Bounds from concavity in the Hubbard model with correlated hopping on a chain with triangles, four-rings and four sites per cell at n = 1

Spin-½ electrons move on an infinite one-dimensional lattice with sites A, B, C and D in each cell. Each cell's bonds, with the far end's cell offset in brackets, are of five types:
  α: A–B
  β: B–C, B–D
  γ: C–D
  δ: A–C(1), D–A(1)
  ζ: D–C(1)
Coordination numbers are 3 for A and B, and 4 for C and D.

  H = Σ_bonds [−t T_ij + κ(X_ij + X_ji)] + Σ_sites U d_i,

with T_ij = Σ_σ (c†_iσ c_jσ + h.c.), n_i = n_i↑ + n_i↓, d_i = n_i↑ n_i↓ and X_ij = Σ_σ (c†_iσ c_jσ + h.c.) n_i,−σ. Here t = 1, κ = −0.5 and U = 4. There is n = 1 electron per site, and e is the ground-state energy per site. What do energy bounds at other values of U prove about w = ⟨∂H/∂U⟩ per site, in any ground state at U = 4?

Bounds on e and w are rounded outwards (lower ones down, upper ones up). Gaps come from the printed numbers.

Here w = 0.25⟨d_i on A⟩ + 0.25⟨d_i on B⟩ + 0.5⟨d_i on C and D⟩, averaged over equivalent terms. The ground state at U = 4 is a trial state at any other U, so e(U) ≤ e(4) + (U − 4)w. A lower bound at a larger U therefore limits w from below, and one at a smaller U from above.

Lower bounds come from Anderson's argument. In a symmetry-averaged state equivalent terms have equal means, so one cell of H − μ Σ n_i has the same mean as any cluster operator h with the same total coefficient for each type of term. That mean is at least the lowest level of h over all particle numbers, or the sum of these if several clusters share h. The equivalent sites are C ~ D. The coefficients are optimized on the sites A0 B0 D0 C1 (I) and A0 B0 C0 D0 (II), and then on A0 B0 C0 D0 A1 B1 C1 D1, there with T_ij and S_i·S_j allowed on further pairs (S_i the spin at i), in 7 s a point. Sites are named by position, so B1 is site B of cell 1. Upper bounds are from matrix-product states of bond dimension up to 56. The gap between the two is given relative to the energy that the upper bound gains over uncorrelated sites, filled at random so as to minimize just the on-site terms. These have energy 0.

At U = 4, with sites numbered from 1 as listed, the coefficients on four sites, at μ = 1.58, round to
  h on I = −1.02 T_12 − 0.31 T_23 − 2 T_14 − T_34 − 0.51 X_12 − 0.25 X_21 − 0.32 X_23 − 0.39 X_32 − X_14 − X_41 − 0.43 X_34 − 0.57 X_43 + 4.05 d_1 + 1.23 d_2 + 0.01 d_3 + 3.75 d_4 − 1.61 n_1 − 0.82 n_2 + 0.38 n_3 − 0.45 n_4.
  h on II = 0.02 T_12 − 1.69(T_23 + T_24)/2 − T_34 + 0.01 X_12 − 0.25 X_21 − 0.68(X_23 + X_24)/2 − 0.61(X_32 + X_42)/2 − (X_34 + X_43)/2 − 0.05 d_1 + 2.77 d_2 + 4.24(d_3 + d_4)/2 + 0.03 n_1 − 0.76 n_2 − 3.09(n_3 + n_4)/2.
With 0, 1, 2, … electrons the lowest levels are about 0.00, −3.49, −7.43, −8.216, −8.219, −8.223, −7.92, −3.45, 4.04 on I; 0.00, −3.14, −6.639, −6.643, −6.647, −6.639, −6.28, −3.70, −0.68 on II. The proved minima give e ≥ [−8.2227 − 6.6474 + 1.58 × 4]/4 ≥ −2.138. A separate certificate, not shown, has less rounded coefficients, and its own minima over all particle numbers give −2.136.

At U = 8, the coefficients on four sites, at μ = 3.12, round to
  h on I = −1.02 T_12 + 0.1 T_23 − 2 T_14 − T_34 − 0.52 X_12 − 0.19 X_21 − 0.64 X_23 − 0.7 X_32 − X_14 − X_41 − 0.34 X_34 − 0.66 X_43 + 8.05 d_1 + 2.96 d_2 + 0.04 d_3 + 8.26 d_4 − 3.15 n_1 − 1.88 n_2 + 0.35 n_3 − 2.26 n_4.
  h on II = 0.02 T_12 − 2.1(T_23 + T_24)/2 − T_34 + 0.02 X_12 − 0.31 X_21 − 0.36(X_23 + X_24)/2 − 0.3(X_32 + X_42)/2 − (X_34 + X_43)/2 − 0.05 d_1 + 5.04 d_2 + 7.7(d_3 + d_4)/2 + 0.03 n_1 − 1.24 n_2 − 4.33(n_3 + n_4)/2.
The levels are about 0.00, −5.02, −9.44, −11.245, −11.241, −11.232, −10.13, −4.50, 5.43 on I; 0.00, −3.97, −7.682, −7.691, −7.691, −7.688, −6.67, −2.98, 1.61 on II. The proved minima give e ≥ [−11.2453 − 7.6913 + 3.12 × 4]/4 ≥ −1.615. A separate certificate with less rounded coefficients gives −1.613.

The table's other lower bounds, including all those on 8 sites, come from separate certificates that are not shown. Unless stated otherwise, what follows uses the better lower bound in each row.
U | lower bound, 4 sites | lower bound, 8 sites | upper bound | gap
0 | −2.921 | −2.523 | – | –
1 | −2.686 | −2.279 | – | –
2 | −2.485 | −2.053 | −1.792 | 15%
3 | −2.302 | −1.848 | – | –
4 | −2.136 | −1.664 | −1.402 | 19%
6 | −1.849 | −1.355 | – | –
8 | −1.613 | −1.119 | −0.919 | 22%
12 | −1.260 | −0.807 | – | –
16 | −1.017 | −0.623 | – | –

The chords from U = 4 are:
  to 0: w ≤ (−1.402 + 2.523)/4 ≤ 0.281
  to 1: w ≤ (−1.402 + 2.279)/3 ≤ 0.293
  to 2: w ≤ (−1.402 + 2.053)/2 ≤ 0.326
  to 3: w ≤ (−1.402 + 1.848) ≤ 0.446
  to 6: w ≥ (−1.355 + 1.402)/2 ≥ 0.023
  to 8: w ≥ (−1.119 + 1.402)/4 ≥ 0.070
  to 12: w ≥ (−0.807 + 1.402)/8 ≥ 0.074
  to 16: w ≥ (−0.623 + 1.402)/12 ≥ 0.064
So 0.074 ≤ w ≤ 0.281, from U = 12 and 0. The trial state has 0.169 (uncertified). With four sites the range is 0.032 to 0.380. The short chord to 6 is not the best, and over so small a step the gap 0.262 amounts to 0.13 in w.

At U = 2 the best chords go to 8 and 0: w ≥ (−1.119 + 1.792)/6 ≥ 0.112 and w ≤ (−1.792 + 2.523)/2 ≤ 0.366, against 0.218 in the trial state.
At U = 8 the best chords go to 16 and 3: w ≥ (−0.623 + 0.919)/8 ≥ 0.037 and w ≤ (−0.919 + 1.848)/5 ≤ 0.186, against 0.083 in the trial state.
These two ranges overlap, so they do not prove that w changes at all. Concavity also fills in the table: e(5) is at least the average of −1.664 and −1.355, so at least −1.510, and at most −1.402 + 1 × (0.281) ≤ −1.121.